Weighted clusters for the spin-1/2 Heisenberg model in a field on a four-coordinated cubic net, J = (1, 0.6), h = 1.5

Spins 1/2 sit on an infinite four-coordinated cubic net. Its 3D cell has twelve sites (A1 to A12), and A6(0,1,1) is A6 shifted by (0,1,1) cells. Each cell's 24 bonds form two symmetry classes:
class 1, J₁ = 1: A1–A3, A1–A6(0,1,1), A2–A4, A2–A10(0,1,0), A3–A6(1,1,1), A4–A10(−1,0,−1), A5–A11(−1,0,0), A5–A12(−1,0,−1), A7–A8(0,0,1), A7–A9(0,1,1), A8–A9, A11–A12 (making chains)
class 2, J₂ = 0.6: A1–A2, A1–A5, A2–A5, A3–A7, A3–A12, A4–A6, A4–A8, A6–A8, A7–A12, A9–A10, A9–A11, A10–A11 (making triangles)
H = Σ J Sᵢ·Sⱼ − h Σ Sᶻᵢ counts each bond once, with h = 1.5 and ħ = 1. Bound the ground-state energy per site, e.

Bounds are rounded outwards (lower ones down, upper ones up), and a tiny safety margin can shift even round values. Unless stated otherwise, gaps and percentages come from the printed numbers.

Let c₁, c₂ be the means of ⟨S·S⟩ over each class and m that of ⟨Sᶻ⟩ over the sites. Then e = c₁ + 0.6 c₂ − 1.5 m. Let each bond take the field 0.46875 |J| from each end. One bond splits by its total Sᶻ, with levels −0.75, 0.25, −0.21875, 0.71875 in class 1; −0.45, 0.15, −0.13125, 0.43125 in class 2. Term by term, e ≥ −0.75 − 0.45 = −1.2000.

Any state bounds e from above. These repeat a unit along the given cell vectors, perhaps with commuting or disjoint gates on top, so that interval arithmetic can evaluate them on the infinite lattice.
optimized unit | repeated by | e ≤
24 unentangled spins | (1,1,0) (1,0,1) (0,1,1) | −0.5068
24 spins with 48 commuting gates exp(−iθSᶻSᶻ), one a bond, in local axes | (1,1,0) (1,0,1) (0,1,1) | −0.5790
two 12-site clusters | (1,1,0) (1,0,1) (0,1,1) | −0.5781
two 12-site clusters joined by five 4-site and one 3-site gate | (1,1,0) (1,0,1) (0,1,1) | −0.5957

For Anderson's cluster bound, spread one cell's total couplings, 12 for c₁, 7.2 for c₂ and −18 for m, over the matching terms in a cluster, to make an operator W. Averaged over its symmetry copies, ⟨W⟩ = 12e in the ground state, so e ≥ λ/12 for its lowest eigenvalue λ. The weights can be tuned, and other terms added with weights that cancel over equivalent places, since neither changes that average. These are six of 50 clusters tried with tuned weights, each the best trade-off of bound and simplicity in its size range, except III, picked as a weaker contrast:
I, A1 with its four neighbours: A1, A2, A5, A3, A6(0,1,1)
II, a class-1 bond with its six neighbours: A1, A3, A2, A7, A5, A12, A6(0,1,1), A6(1,1,1)
III, a class-2 triangle with its six neighbours: A1, A2, A5, A3, A4, A10(0,1,0), A11(−1,0,0), A6(0,1,1), A12(−1,0,−1)
IV, a class-1 bond with its six neighbours and two further sites: A1, A3, A2, A7, A5, A12, A6(0,1,1), A6(1,1,1), A1(1,0,0), A3(−1,0,0)
V, a class-1 bond with its six neighbours and four further sites: A1, A3, A2, A7, A5, A12, A6(0,1,1), A6(1,1,1), A10(0,1,0), A9(0,1,1), A1(1,0,0), A3(−1,0,0)
VI, a class-1 bond with its six neighbours and six further sites: A1, A3, A2, A7, A5, A12, A6(0,1,1), A6(1,1,1), A8(0,1,1), A4(1,1,1), A4(0,1,1), A8(1,1,1), A1(1,0,0), A3(−1,0,0)

The table has certified lower bounds on e, with the number of free weights in brackets. The gap is from a row's best bound to the best trial state's energy, relative to that energy's magnitude, 0.5957.
cluster | sites | bonds by class | equal weights | tuned weights | added pair terms | added three-site terms | gap | seconds
I | 5 | 2+3 | −0.9632 | −0.7071 (3) | −0.7053 (5) | −0.7047 (6) | 18% | 0.2
II | 8 | 3+6 | −0.8891 | −0.6700 (6) | −0.6592 (16) | −0.6564 (35) | 10% | 1
III | 9 | 6+3 | −0.7882 | −0.6928 (1) | none free | none free | 16% | 0.5
IV | 10 | 5+6 | −0.7878 | −0.6606 (8) | −0.6542 (28) | −0.6516 (96) | 9.4% | 10
V | 12 | 7+6 | −0.7905 | −0.6591 (10) | −0.6505 (42) | −0.6469 (170)* | 8.6% | 48
VI | 14 | 5+12 | −0.8969 | −0.6533 (13) | −0.6441 (69) | not run | 8.1% | 40
A * marks a search that stopped early. On VI, tuned weights close 81% of the gap from −0.8969 and added pair terms 3.1%. The 8 sites of II beat the 9 of III by 0.0364.

Number the sites of VI from 1 to 14. Each row's terms share its weight evenly.
for | terms | equal weight | mean in a ground state of that W | tuned weight
c₁ | 1–2 | 2.4 | −0.577 | 3.89
c₁ | 1–7, 2–8 | 4.8 | −0.274 | 5.96
c₁ | 7–14, 8–13 | 4.8 | −0.635 | 2.15
c₂ | 1–3, 2–4 | 1.2 | −0.073 | 1.98
c₂ | 1–5, 2–6 | 1.2 | −0.073 | 1.99
c₂ | 3–5, 4–6 | 1.2 | 0.250 | 0.8
c₂ | 7–9, 8–10 | 1.2 | −0.123 | 1
c₂ | 7–11, 8–12 | 1.2 | −0.123 | 1
c₂ | 9–11, 10–12 | 1.2 | 0.250 | 0.43
m | 1, 2 | −18/7 | 0.009 | −9.34
m | 3, 4 | −18/7 | 0.486 | −0.76
m | 5, 6 | −18/7 | 0.486 | −0.76
m | 7, 8 | −18/7 | −0.094 | −5.26
m | 9, 10 | −18/7 | 0.489 | −0.38
m | 11, 12 | −18/7 | 0.489 | −0.38
m | 13, 14 | −18/7 | 0.134 | −1.12
Equal weights let m be −0.094 on site 7 but 0.489 on the equivalent site 11. Tuning gives these two terms the weights −2.6 and −0.19, and both means become 0.165 in a mixture of the tuned W's lowest states. For total Sᶻ = 0, 1, 2, 3, 4, W's lowest levels are −7.5992, −7.7865, −7.8389, −7.8387, −7.7939, and no other sector goes below the least of them. With these rounded weights, interval Cholesky factorization proves W ≥ −7.8390, so e ≥ −0.6533.

That optimum still tells apart operators that the lattice makes equivalent. Added terms equalize the sets (a), (b) and (c) in turn, each the best of up to four tried, using eleven of the 56 further free weights.
set | added terms | mean just before its turn | weight
(a) | SˣSˣ + SʸSʸ on 1–3, 2–4 | −0.126 | 0.33
(a) | SˣSˣ + SʸSʸ on 1–5, 2–6 | −0.126 | 0.65
(a) | SˣSˣ + SʸSʸ on 3–5, 4–6 | −0.072 | 0.4
(a) | SˣSˣ + SʸSʸ on 7–9, 8–10 | −0.130 | −0.85
(a) | SˣSˣ + SʸSʸ on 7–11, 8–12 | −0.130 | −0.62
(a) | SˣSˣ + SʸSʸ on 9–11, 10–12 | −0.073 | 0.09
(b) | SˣSˣ + SʸSʸ on 1–12, 2–11 | −0.070 | 0.25
(b) | SˣSˣ + SʸSʸ on 3–12, 4–11 | 0.080 | 0.22
(b) | SˣSˣ + SʸSʸ on 3–14, 4–13 | −0.104 | −0.43
(b) | SˣSˣ + SʸSʸ on 5–8, 6–7 | −0.080 | −0.28
(b) | SˣSˣ + SʸSʸ on 5–10, 6–9 | 0.080 | 0.24
(c) | SˣSˣ + SʸSʸ on 1–10, 2–9 | −0.063 | 0.48
(c) | SˣSˣ + SʸSʸ on 3–8, 4–7 | −0.083 | −0.09
(c) | SˣSˣ + SʸSʸ on 5–14, 6–13 | −0.120 | −0.39
The 16 earlier weights are now 3.92, 6.01, 2.07, 1.85, 1.7, 0.27, 1.6, 1.49, 0.29, −9.58, −0.57, −0.53, −5.51, −0.49, −0.45, −0.87. With this rounding, W ≥ −7.7656, so e ≥ −0.6472, a gain of 0.0061. With unrounded weights, the three steps bring 62%, 22% and 16% of the gain. The table's −0.6441 comes from a separate certificate, with all 69 free weights tuned to seven decimals.

The best lower bound is the table's entry for VI with added pair terms, whose certificate isn't printed. So −0.6441 ≤ e ≤ −0.5957, which is 0.0889 to 0.1373 below the unentangled state's −0.5068. Diagonalizing 12 sites with periods (1,0,0) (0,1,0) (0,0,1) gives an uncertified −0.5520, which the upper bound rules out for the infinite lattice.
uncertified mean | optimum of cluster VI | best trial state | difference × coefficient in e
c₁ | −0.3145 | −0.2797 | 0.0348
c₂ | −0.1221 | −0.0592 | 0.0377
m | 0.1709 | 0.1870 | −0.0242
The last column adds up to 0.0483, which differs from cluster VI's gap of 0.0484 owing to rounding.

Retuning cluster V, without added terms, at other values of h gives these bounds, beside its uncertified means:
h | e ≥ | c₁ | c₂ | m
0 | −0.5427 | −0.44 | −0.17 | 0.00
0.5 | −0.5534 | −0.43 | −0.17 | 0.05
1 | −0.5915 | −0.39 | −0.17 | 0.10
2 | −0.7617 | −0.22 | −0.10 | 0.24
2.5 | −0.9003 | −0.07 | 0.01 | 0.33
3.5 | −1.3501 | 0.25 | 0.25 | 0.50
Used as a trial state at another h, the original ground state has energy e + (−m)(h − 1.5), which can't be below that row's bound. Since e ≤ −0.5957, h = 2.5 gives m ≤ (−0.9003 + 0.5957)/(−1) ≤ 0.305 and h = 0.5 gives m ≥ (−0.5534 + 0.5957)/1 ≥ 0.042.